Delsarte–Yudin bounds for 149 particles on the sphere S⁴ with the logarithmic repulsion −ln r

N = 149 classical particles lie on the unit sphere in ℝ⁵, and r is the chord between two. The energy E sums −ln r over all 11026 pairs, and E₀ is its minimum.

Bounds are rounded outwards (lower ones down, upper ones up). Gaps come from the printed bounds, and shares of the gap are rounded so that they add up.

With t = x·y = 1 − r²/2, a pair has f(t) = −½ ln(2 − 2t). The zonal polynomials of S⁴ are P₁ = t, P₂ = (5t² − 1)/4, P₃ = (7t³ − 3t)/4, P₄ = (21t⁴ − 14t² + 1)/8, P₅ = (33t⁵ − 30t³ + 5t)/8, P₆ = (429t⁶ − 495t⁴ + 135t² − 5)/64, P₇ = (715t⁷ − 1001t⁵ + 385t³ − 35t)/64, … By the addition theorem, each structure factor S_k = 1 + (2/149) Σ_pairs P_k(t) is a sum of squares. For h = Σ c_k P_k,
E = 11100.5 c₀ − 74.5 h(1) + Σ_pairs (f − h) + 74.5 Σ_(k≥1) c_k S_k,
so E₀ ≥ 11100.5 c₀ − 74.5 h(1) if h ≤ f and c₁, c₂, … ≥ 0.

Where should h touch f? The uniform moments are ⟨t^j⟩ = 0, 1/5, 0, 3/35, 0, 1/21, 0, 1/33, 0, … If S₁ to S_m vanished, a particle's 148 partners would have Σ t^j = 149⟨t^j⟩ − 1 = −1, 144/5, −1, 412/35, −1, 128/21, −1, 116/33, −1, … up to j = m. Rule m, the Gauss or Radau quadrature for these sums, puts w partners at each root t of a polynomial. As f's derivatives are nonnegative, its Hermite interpolant there is an h ≤ f. Each has c_k ≥ 0, and proves E₀ ≥ 74.5 Σ w f. The last column is the rule's own 1 + Σ w P_(m+1)(t), which no real configuration can make negative. All entries are calculated from the unrounded t and w.
m | polynomial | t (w) | f(t) | lower bound | S_(m+1)
1 | 148t + 1 | −0.007 (148) | −0.3499 | −3859 | −36
2 | (t + 1)(735t − 139) | −1 (24.38), 0.189 (123.62) | −0.6931, −0.2418 | −3486 | −39
3 | 715t² + 20t − 139 | −0.455 (72.79), 0.427 (75.21) | −0.5341, −0.06801 | −3278 | −16
4 | (t + 1)(973t² − 238t − 139) | −1 (7.17), −0.275 (84.32), 0.520 (56.5) | −0.6931, −0.4680, 0.01995 | −3226.6 | −17
5 | 903t³ + 70t² − 367t − 10 | −0.664 (33.06), −0.027 (77.38), 0.614 (37.56) | −0.6013, −0.3600, 0.1293 | −3194.3 | −8.3
6 | (t + 1)(2499t³ − 553t² − 833t + 79) | −1 (2.76), −0.526 (45.8), 0.092 (69.76), 0.656 (29.68) | −0.6931, −0.5580, −0.2986, 0.1869 | −3184.44 | −8.0
7 | 2079t⁴ + 420t³ − 1246t² − 140t + 79 | −0.780 (15.56), −0.328 (52.25), 0.215 (56.99), 0.691 (23.2) | −0.6348, −0.4885, −0.2256, 0.2408 | −3179.05 | −3.3
8 | (t + 1)(2607t⁴ − 108t³ − 1422t² + 36t + 79) | −1 (1.12), −0.688 (22.81), −0.237 (52.23), 0.264 (50.76), 0.702 (21.08) | −0.6931, −0.6083, −0.4531, −0.1932, 0.2596 | −3177.86 | −0.94
9 | 1452t⁵ + 1155t⁴ − 900t³ − 630t² + 80t + 35 | −0.919 (3.07), −0.642 (24.12), −0.212 (50.81), 0.274 (49.24), 0.704 (20.76) | −0.6725, −0.5946, −0.4427, −0.1868, 0.2623 | −3177.73 | 5.9
At m = 10, the rule has a root outside (−1, 1). Rule 9 has S₁₁ = 4.1, S₁₂ = −4.1, S₁₃ = −0.22, S₁₄ = 2.1, S₁₅ = 0.86.

For an explicit h of degree 7, round the nodes to −0.8, −0.8, −0.3, −0.3, 0.2, 0.2, 0.7, 0.7 (doubled where h is tangent). Calculated unrounded and shown to 6 decimals, f's divided differences are
order 0: −0.640467, −0.640467, −0.477756, −0.477756, −0.235002, −0.235002, 0.255413, 0.255413
order 1: 0.277778, 0.325422, 0.384615, 0.485508, 0.625, 0.980829, 1.666667
order 2: 0.095289, 0.118386, 0.201785, 0.278984, 0.711659, 1.371675
order 3: 0.046193, 0.083399, 0.154399, 0.432674, 1.320033
order 4: 0.037205, 0.071, 0.278275, 0.887359
order 5: 0.033795, 0.138183, 0.609083
order 6: 0.069592, 0.313933
order 7: 0.162894
h = −0.640467 + 0.277778(t + 0.8) + 0.095289(t + 0.8)² + 0.046193(t + 0.8)²(t + 0.3) + 0.037205(t + 0.8)²(t + 0.3)² + 0.033795(t + 0.8)²(t + 0.3)²(t − 0.2) + 0.069592(t + 0.8)²(t + 0.3)²(t − 0.2)² + 0.162894(t + 0.8)²(t + 0.3)²(t − 0.2)²(t − 0.7)
= −0.346739 + 0.50046t + 0.255863t² + 0.158946t³ + 0.057253t⁴ + 0.092275t⁵ + 0.248776t⁶ + 0.162894t⁷
= −0.278813 + 0.615231 P₁ + 0.32569 P₂ + 0.207108 P₃ + 0.131163 P₄ + 0.077655 P₅ + 0.037113 P₆ + 0.014581 P₇.
Here f − h = (t + 0.8)²(t + 0.3)²(t − 0.2)²(t − 0.7)² f⁽⁸⁾(ξ)/40320 ≥ 0, h(1) = 1.129728 and E₀ ≥ −3179.2.

Rule 9 violates S₁₂ ≥ 0. Linear programs go further, with h ≤ f proved in interval arithmetic.
degree | k > 9 held at S_k ≈ 0 | nearest shells t (w) with w ≥ 0.01, uncertified | lower bound | next S_k ≤ −0.002 (k ≤ 28) | seconds
12 | 12 | −0.164 (41.34), 0.281 (47.64), 0.705 (20.6) | −3177.688 | S₁₃ = −2.4 | 0.09
13 | 11, 12, 13 | −0.0004 (21.44), 0.298 (42.47), 0.706 (20.34) | −3177.636 | S₁₄ = −0.11 | 0.08
14 | 12, 13, 14 | 0.014 (20.87), 0.3 (41.79), 0.706 (20.31) | −3177.629 | S₁₅ = −0.060 | 0.08
15 | 11, 12, 13, 14, 15 | 0.029 (19.46), 0.301 (41.35), 0.706 (20.3) | −3177.627 | S₁₉ = −0.20 | 0.1
28 | 11, 12, 13, 14, 15, 19, 27 | 0.067 (13.08), 0.302 (40.78), 0.706 (20.29) | −3177.626 | – | 0.1

The best of 251 numerical descents has, numerically, 100 kinds of site, with t from −0.997 to 0.788. Its verified energy gives −3177.626 ≤ E₀ ≤ −3176.720. Random positions average −3048.5, so the correlation energy (the amount that the upper bound saves) is 128.2. Relative to the correlation energy, the gap is 532% at degree 1, 241% at 2, 79% at 3, 39% at 4, 14% at 5, 6.0% at 6, 1.8% at 7, 0.89% at 8, 0.79% at 9, 0.76% at 12, 0.71% at 13, 0.71% at 14, 0.71% at 15 and 0.71% at 28.

Of the remaining gap of 0.906, Σ (f − h) supplies 44.7% (all shares are uncertified, and from unrounded values). Here the trial's pairs are assigned to the relaxed optimum's nearest shell in t:
r | partners, relaxed | partners, trial | share of gap
0.767 | 20.3 | 20.74 | 39.1%
1.181 | 40.8 | 37.49 | 4.1%
1.366 | 13.1 | 16.32 | under 0.1%
1.465 | 11.8 | 15.28 | under 0.1%
1.614 | 40.8 | 36.32 | 0.1%
1.827 | 1.87 | 9.79 | under 0.1%
1.849 | 18.4 | 10.67 | 0.4%
2.000 | 0.99 | 1.4 | 1.0%
The S_k supply 55.3%, with 20.6% from those that the next table leaves out. Forbidding P_k at degree 28 adds the last column to the relative gap. A 0 means zero within the solvers' tolerance.
k | c_k | relaxed S_k | trial S_k | share of gap | loss
1 | 0.616 | 0 | 0 | 0% | 2300%
2 | 0.328 | 0 | 1.2×10⁻⁵ | under 0.1% | 439%
7 | 0.0193 | 0 | 0.029 | 4.6% | 4.2%
8 | 0.00533 | 0 | 0.25 | 10.8% | 0.55%
9 | 0 | 0.040 | 1.4 | 0% | 0
10 | 0 | 7.1 | 4.2 | 0% | 0
11 | 0.00142 | 0 | 0.67 | 7.9% | 0.00092%
12 | 0.00259 | 0 | 0.53 | 11.4% | 0.070%

No slack term can exceed the gap, so a ground state has every r ≥ 0.12 (by interval bounds on the last f − h; the trial's least is 0.651) and S₁ ≤ 0.906/(74.5c₁) ≤ 0.020, or |Σx| ≤ 1.8.